Density-matrix bounds for GaBr as its bond stretches, (8e, 7o)

The bond length is set to r = 2, 2.37, 2.8, 3.4 and 4 Å. At each point H is the Coulomb Hamiltonian of 8 electrons in the 7 natural orbitals of a ¹A₁ CASSCF/cc-pVDZ solution, with 29 inner orbitals (15 a₁, 2 a₂, 6 b₁, 6 b₂) kept full. This finite model is defined by its integrals in double precision, and its lower bounds say nothing about the continuum.

Orbitals at 2.37 Å (C2v labels; main atomic weights):
1 (b₁), 2 (b₂): Br 4pπ
3 (a₁): σ; Br 4p 80%, Ga 4p 12%
4 (a₁): σ on Ga; Ga 4s 85%, Ga 4p 12%
5 (b₁), 6 (b₂): Ga 4pπ
7 (a₁): σ*; Ga 4p 50%, Br 4p 16%, non-valence 26%

E(r) is H's lowest singlet eigenvalue, in millihartree (mEh) from −4495.677 hartree. The correlation energy will mean its depth below the restricted Hartree–Fock solution of H that is reached from Φ, the closed-shell determinant of these orbitals with most weight in that state. How do the lower bounds hold up along this path, and do MP2 or coupled cluster fall below them?

Energy bounds are rounded outwards (lower ones down, upper ones up), and MP2, CCSD and CCSD(T) energies towards E. The bounds' gaps, and the percentages that follow, come from the printed numbers.

⟨H⟩ is linear in the one- and two-electron density matrices (the moments), so its minimum under conditions that every state obeys is a lower bound, here certified in interval arithmetic. The minimizing moments are called the optimum. With annihilators a, occupations n = a†a and their total N, ⟨B†B⟩ ≥ 0 for any linear combination B of monomials aa (D), a†a† (Q) or a†a (G). For aaa (T1) or a†aa (T2), the three-electron terms cancel in ⟨B†B + BB†⟩ ≥ 0. The moments are spin-invariant, and obey the sum rules ⟨X(N − 8)⟩ = ⟨XS_z⟩ = 0 for X = 1 or a†a.

Full CI gives the trial state Ψ (¹A₁), which is numerically exact, so the gaps below are the lower bounds' own slack.
r | natural occupations | weight of Φ | correlation energy | E ≤
2 Å | 2.00 2.00 1.99 1.91 0.05 0.05 0.01 | 0.95 | 37.8 | 11.612
2.37 Å | 2.00 2.00 1.98 1.91 0.05 0.05 0.02 | 0.94 | 38.8 | −39.126
2.8 Å | 2.00 2.00 1.98 1.91 0.04 0.04 0.03 | 0.94 | 39.1 | −23.341
3.4 Å | 2.00 2.00 1.96 1.92 0.04 0.04 0.04 | 0.94 | 38.8 | 18.870
4 Å | 2.00 2.00 1.94 1.92 0.06 0.04 0.04 | 0.93 | 39.5 | 54.710

Lower bounds, with each gap as a share of the correlation energy:
r | DQ | DQG | DQG+T1 | DQG+T1+T2
2 Å | −52.3 (169%) | 8.64 (7.9%) | 10.677 (2.5%) | 11.540 (0.19%)
2.37 Å | −107.3 (176%) | −42.19 (7.9%) | −40.465 (3.5%) | −39.179 (0.14%)
2.8 Å | −87.9 (165%) | −26.58 (8.3%) | −24.788 (3.7%) | −23.369 (0.072%)
3.4 Å | −49.6 (176%) | 15.74 (8.1%) | 17.473 (3.6%) | 18.855 (0.039%)
4 Å | −26.4 (205%) | 51.99 (6.9%) | 53.460 (3.2%) | 54.703 (0.018%)
mean seconds | 0.03 | 0.06 | 0.1 | 0.6

Next is the DQG optimum, uncertified. An eigenvalue is the least value of a condition's mean square over B with coefficients of norm 1 (– if above −10⁻⁵).
r | DQG gap | largest difference from Ψ's occupations | T1 eigenvalue | T2 eigenvalue | gap closed by T1
2 Å | 2.972 | 0.0064 | −0.0028 | −0.0045 | 69%
2.37 Å | 3.064 | 0.011 | −0.0039 | −0.0055 | 56%
2.8 Å | 3.239 | 0.013 | −0.0069 | −0.0096 | 55%
3.4 Å | 3.13 | 0.013 | −0.0097 | −0.014 | 55%
4 Å | 2.72 | 0.013 | −0.0099 | −0.016 | 54%

At 2.37 Å, Ψ has the leading weights |2222000⟩ 0.944, |2220200⟩ 0.021, |2220020⟩ 0.021 (digits are occupations of that point's natural orbitals, in order). The DQG optimum violates T1, for example on orbitals 3 [σ], 4 [σ on Ga] and 7 [σ*]. Take B₁ = a₇↑a₄↑a₃↓ and B₂ = a₇↑a₃↓a₃↑ (braces are anticommutators).
rounded mean of | Ψ | DQG
{B₁†, B₁} = n₃↓n₄↑n₇↑ + (1−n₃↓)(1−n₄↑)(1−n₇↑) = 1 − n₃↓ − n₄↑ − n₇↑ + n₃↓n₄↑ + n₃↓n₇↑ + n₄↑n₇↑ | 0.0030 | 0.0013
{B₂†, B₂} = n₃↑n₃↓n₇↑ + (1−n₃↑)(1−n₃↓)(1−n₇↑) | 0.0020 | 0.0012
{B₁†, B₂} = −[n₃↓n₇↑ − (1−n₃↓)(1−n₇↑)]a†₄↑a₃↑ = (1 − n₃↓ − n₇↑)a†₄↑a₃↑ | 0.0016 | 0.0023
In the last column the cross term's size exceeds the Cauchy–Schwarz limit √(0.0013×0.0012) = 0.0012. For B = B₁ − B₂, ⟨B†B + BB†⟩ = 0.0013 + 0.0012 − 2×0.0023 = −0.0021, against 0.0018 in Ψ. Alone, this 2×2 block gives E ≥ −42.10, closing 2.9% of the gap.

That optimum also violates T2, for example on orbitals 3 [σ], 5 [Ga 4pπ] and 7 [σ*]. Take B₁ = a†₇↓a₅↓a₃↑ and B₂ = a†₅↑a₇↑a₃↑.
rounded mean of | Ψ | DQG
{B₁†, B₁} = n₃↑n₅↓(1−n₇↓) + (1−n₃↑)(1−n₅↓)n₇↓ = n₇↓ + n₃↑n₅↓ − n₃↑n₇↓ − n₅↓n₇↓ | 0.0270 | 0.0291
{B₂†, B₂} = n₃↑(1−n₅↑)n₇↑ + (1−n₃↑)n₅↑(1−n₇↑) | 0.0020 | 0.0005
{B₁†, B₂} = [n₃↑ + (1−n₃↑)]a†₅↑a†₅↓a₇↓a₇↑ = a†₅↑a†₅↓a₇↓a₇↑ | 0.0047 | 0.0083
In the last column the cross term's size exceeds the Cauchy–Schwarz limit √(0.0291×0.0005) = 0.0038. For B = B₁ − 3B₂, ⟨B†B + BB†⟩ = 0.0291 + 9×0.0005 − 6×0.0083 = −0.0162, against 0.0168 in Ψ. Alone, this 2×2 block gives E ≥ −42.12, closing 2.3% of the gap.

At 2.8 Å, where the DQG gap is largest in mEh, Ψ has the leading weights |2222000⟩ 0.942, |2220200⟩ 0.020, |2220020⟩ 0.020. The DQG optimum violates T2, for example on orbitals 3 [σ], 4 [Ga 4sσ] and 7 [σ*]. Take B₁ = a†₇↓a₇↑a₄↑ and B₂ = a†₇↓a₇↑a₃↑.
rounded mean of | Ψ | DQG
{B₁†, B₁} = n₄↑n₇↑(1−n₇↓) + (1−n₄↑)(1−n₇↑)n₇↓ = n₇↓ + n₄↑n₇↑ − n₄↑n₇↓ − n₇↑n₇↓ | 0.0024 | 0.0010
{B₂†, B₂} = n₃↑n₇↑(1−n₇↓) + (1−n₃↑)(1−n₇↑)n₇↓ | 0.0008 | 0.0002
{B₁†, B₂} = [n₇↑(1−n₇↓) − (1−n₇↑)n₇↓]a†₄↑a₃↑ = (n₇↑ − n₇↓)a†₄↑a₃↑ | 0.0013 | 0.0025
In the last column the cross term's size exceeds the Cauchy–Schwarz limit √(0.0010×0.0002) = 0.0004. For B = B₁ − B₂, ⟨B†B + BB†⟩ = 0.0010 + 0.0002 − 2×0.0025 = −0.0038, against 0.0006 in Ψ. Alone, this 2×2 block gives E ≥ −26.23, closing 11% of the gap.

That optimum also violates T1, for example on orbitals 3 [σ], 4 [Ga 4sσ] and 7 [σ*]. Take B₁ = a₇↑a₃↓a₃↑ and B₂ = a₇↑a₄↑a₃↓.
rounded mean of | Ψ | DQG
{B₁†, B₁} = n₃↑n₃↓n₇↑ + (1−n₃↑)(1−n₃↓)(1−n₇↑) = 1 − n₃↑ − n₃↓ − n₇↑ + n₃↑n₃↓ + n₃↑n₇↑ + n₃↓n₇↑ | 0.0031 | 0.0019
{B₂†, B₂} = n₃↓n₄↑n₇↑ + (1−n₃↓)(1−n₄↑)(1−n₇↑) | 0.0032 | 0.0014
{B₁†, B₂} = −[n₃↓n₇↑ − (1−n₃↓)(1−n₇↑)]a†₃↑a₄↑ = (1 − n₃↓ − n₇↑)a†₃↑a₄↑ | −0.0020 | −0.0029
In the last column the cross term's size exceeds the Cauchy–Schwarz limit √(0.0019×0.0014) = 0.0016. For B = B₁ + B₂, ⟨B†B + BB†⟩ = 0.0019 + 0.0014 − 2×0.0029 = −0.0025, against 0.0023 in Ψ. Alone, this 2×2 block gives E ≥ −26.51, closing 2.2% of the gap.

At 4 Å, Ψ has the leading weights |2222000⟩ 0.930, |2202200⟩ 0.021, |2220020⟩ 0.016. The DQG optimum violates T2, for example on orbitals 3 [σ], 4 [σ on Ga] and 5 [σ*]. Take B₁ = a†₅↓a₅↑a₃↑ and B₂ = a†₅↓a₅↑a₄↑.
rounded mean of | Ψ | DQG
{B₁†, B₁} = n₃↑n₅↑(1−n₅↓) + (1−n₃↑)(1−n₅↑)n₅↓ = n₅↓ + n₃↑n₅↑ − n₃↑n₅↓ − n₅↑n₅↓ | 0.0005 | 0.0008
{B₂†, B₂} = n₄↑n₅↑(1−n₅↓) + (1−n₄↑)(1−n₅↑)n₅↓ | 0.0010 | 0.0001
{B₁†, B₂} = [n₅↑(1−n₅↓) − (1−n₅↑)n₅↓]a†₃↑a₄↑ = (n₅↑ − n₅↓)a†₃↑a₄↑ | −0.0007 | −0.0022
In the last column the cross term's size exceeds the Cauchy–Schwarz limit √(0.0008×0.0001) = 0.0003. For B = B₁ + B₂, ⟨B†B + BB†⟩ = 0.0008 + 0.0001 − 2×0.0022 = −0.0035, against 0.0001 in Ψ. Alone, this 2×2 block, the better of two tried, gives E ≥ 52.20, closing 7.7% of the gap.

MP2, CCSD (iterated from the CISD amplitudes) and CCSD(T) are floating-point values for the same H, on the restricted Hartree–Fock solution that Φ relaxes to.
r | HOMO–LUMO gap (hartree) | MP2 | CCSD | CCSD(T)
2 Å | 0.45 | 25.4 | 11.95 | 11.664
2.37 Å | 0.45 | −24.8 | −38.50 | −39.004
2.8 Å | 0.43 | −8.6 | −22.50 | −23.14
3.4 Å | 0.36 | 34.1 | 19.62 | 19.065
4 Å | 0.31 | 70.4 | 55.24 | 54.821
All the values shown lie above the upper bounds, and so above E.

One point's lower bound and another's upper bound enclose E(4 Å) − E(2.37 Å), which the trial energies put at 93.836.
conditions | at least | at most | width over that
DQG | 51.99 − (−39.126) = 91.116 | 54.710 − (−42.19) = 96.9 | 6.2%
DQG+T1 | 53.460 − (−39.126) = 92.586 | 54.710 − (−40.465) = 95.175 | 2.8%
DQG+T1+T2 | 54.703 − (−39.126) = 93.829 | 54.710 − (−39.179) = 93.889 | 0.064%
DQG proves that 2.37 Å is the lowest of these points in this orbital space, whereas DQ cannot rule out 2 Å, 2.8 Å or 3.4 Å.